Weighted clusters for the spin-1 bilinear-biquadratic model on the triangle-decorated face-centred cubic lattice, J = (1, 1), b = 0.2

Spins 1 sit on the infinite face-centred cubic lattice with an extra site joined to both ends of every bond. Its 3D cell has seven sites (A, B1 to B6), and A(1,0,0) is A shifted by (1,0,0) cells. Each cell's 18 bonds form two symmetry classes:
class 1, J₁ = 1: A–A(1,0,0), A–A(0,1,0), A–A(0,0,1), A–A(1,−1,0), A–A(1,0,1), A–A(0,1,1) (original bonds, making a connected net)
class 2, J₂ = 1: A–B1, A–B1(0,−1,−1), A–B2, A–B2(0,−1,0), A–B3, A–B3(−1,0,−1), A–B4, A–B4(−1,1,0), A–B5, A–B5(0,0,1), A–B6, A–B6(1,0,0) (making a connected net)
H = Σ J [Sᵢ·Sⱼ + b (Sᵢ·Sⱼ)²] counts each bond once, with b = 0.2 and ħ = 1. Bound the ground-state energy per site, e.

Bounds are rounded outwards (lower ones down, upper ones up). Gaps and percentages come from the printed numbers.

Let c₁, c₂ be the means of ⟨S·S⟩ over each class and q₁, q₂ those of ⟨(S·S)²⟩ over each class. Then e = (6/7)c₁ + (12/7)c₂ + (6/35)q₁ + (12/35)q₂. One bond has S·S = −2, −1, 1 at total spin 0, 1, 2, with levels −1.2, −0.8, 1.2. Term by term, e ≥ −(18/7) × 1.2 > −3.0858.

Any state bounds e from above. These repeat a unit along the given cell vectors, perhaps with commuting or disjoint gates on top, so that interval arithmetic can evaluate them on the infinite lattice.
optimized unit | repeated by | e ≤
28 unentangled spins | (1,1,1) (1,−1,1) (1,−1,−1) | −0.4735
one 10-site and 18 1-site clusters | (1,1,1) (1,0,2) (1,−1,−1) | −0.4990
one 10-site and 18 1-site clusters joined by three 3-site gates | (1,1,1) (1,0,2) (1,−1,−1) | −0.5106

For Anderson's cluster bound, spread one cell's total couplings, 6 for c₁, 12 for c₂, 1.2 for q₁ and 2.4 for q₂, over the matching terms in a cluster, to make an operator W. Averaged over its symmetry copies, ⟨W⟩ = 7e in the ground state, so e ≥ λ/7 for its lowest eigenvalue λ. The weights can be tuned, and other terms added with weights that cancel over equivalent places, since neither changes that average. These are six of 46 clusters tried with tuned weights, each the best trade-off of bound and simplicity in its size range, except V, picked as a weaker contrast:
I, a triangle with one of its 40 neighbours: A, B1, A(0,1,1), B6
II, A with four of its 24 neighbours: A, B6, A(−1,0,0), B6(1,0,0), A(1,0,0)
III, a class-1 triangle with four of its 55 neighbours: A, A(1,0,0), A(0,0,−1), A(0,1,0), B2, B1(0,0,−1), B4(0,1,0)
IV, a class-2 bond with six of its 23 neighbours: A, B1, A(0,1,1), B1(0,−1,−1), B6, B6(1,0,0), A(1,0,0), A(−1,0,0)
V, a class-1 square with four of its 70 neighbours: A, A(1,0,0), A(1,1,1), A(0,1,1), B1, B1(1,0,0), B6(1,0,0), B6(1,1,1)
VI, a class-1 tetrahedron with six of its 66 neighbours: A, A(1,0,0), A(0,1,0), A(0,0,−1), B2, B5, B1(0,0,−1), B3(0,0,−1), B4(0,1,0), B6(1,0,0)

The table has certified lower bounds on e, with the number of free weights in brackets. The gap is from a row's best bound to the best trial state's energy, relative to 1.1963, that state's depth below the infinite-temperature energy 24/35.
cluster | sites | bonds by class | equal weights | tuned weights | added pair terms | added four-site terms | gap | seconds
I | 4 | 1+3 | −1.7871 | −1.4993 (4) | none free | none free | 83% | <0.1
II | 5 | 2+4 | −1.4986 | −1.3078 (2) | none free | none free | 67% | 0.1
III | 7 | 6+6 | −1.3129 | −1.0321 (4) | none free | −1.0298 (7) | 43% | 0.3
IV | 8 | 3+7 | −1.3219 | −0.9949 (10) | −0.9841 (20) | −0.9749 (72) | 39% | 5
V | 8 | 4+8 | −1.2714 | none free | none free | none free | 64% | <0.1
VI | 10 | 6+12 | −0.9833 | none free | none free | not run | 40% | 3
On IV, tuned weights close 40% of the gap from −1.3219, added pair terms 1.3% and added four-site terms 1.1%. The 7 sites of III beat the 8 of V by 0.2416.

Number the sites of VI from 1 to 10. Equal weights put 1 for c₁ on 1–2, 1–3, 1–4, 2–3, 2–4, 3–4; 1 for c₂ on 1–5, 1–6, 1–10, 2–8, 2–9, 2–10, 3–5, 3–7, 3–9, 4–6, 4–7, 4–8; 0.2 for q₁ on 1–2, 1–3, 1–4, 2–3, 2–4, 3–4; 0.2 for q₂ on 1–5, 1–6, 1–10, 2–8, 2–9, 2–10, 3–5, 3–7, 3–9, 4–6, 4–7, 4–8. For total Sᶻ = 0, 1, 2, 3, 4, W's lowest levels are −6.8829, −6.8829, −6.8829, −6.1432, −5.3222, and no other sector goes below the least of them. Interval Cholesky factorization proves W ≥ −6.8830, so e ≥ −0.9833.

The best lower bound is the table's entry for IV with added four-site terms, whose certificate isn't printed. So −0.9749 ≤ e ≤ −0.5106, which is 0.0371 to 0.5014 below the unentangled state's −0.4735.
uncertified mean | optimum of cluster IV | best trial state | difference × coefficient in e
c₁ | −0.4849 | −0.3279 | 0.1346
c₂ | −0.7776 | −0.6007 | 0.3033
q₁ | 1.4074 | 1.4441 | 0.0063
q₂ | 1.5531 | 1.6119 | 0.0202
The last column adds up to 0.4644, which differs from cluster IV's gap of 0.4643 owing to rounding.

Retuning cluster IV, without added terms, at other values of b gives these bounds, beside its uncertified means:
b | e ≥ | c₁ | c₂ | q₁ | q₂
−0.4 | −3.7317 | −0.30 | −0.79 | 1.75 | 2.22
−0.2 | −2.7036 | −0.33 | −0.85 | 1.62 | 2.00
0 | −1.7972 | −0.39 | −0.85 | 1.41 | 1.73
0.4 | −0.2418 | −0.52 | −0.74 | 1.39 | 1.44
0.6 | 0.4701 | −0.51 | −0.68 | 1.38 | 1.33
1 | 1.7904 | −0.31 | −0.52 | 1.19 | 1.12
Used as a trial state at another b, the original ground state has energy e + ((6/7)q₁ + (12/7)q₂)(b − 0.2), which can't be below that row's bound. Since e ≤ −0.5106, b = 1 gives (6/7)q₁ + (12/7)q₂ ≥ (1.7904 + 0.5106)/0.8 ≥ 2.876 and b = −0.4 gives (6/7)q₁ + (12/7)q₂ ≤ (−3.7317 + 0.5106)/(−0.6) ≤ 5.369.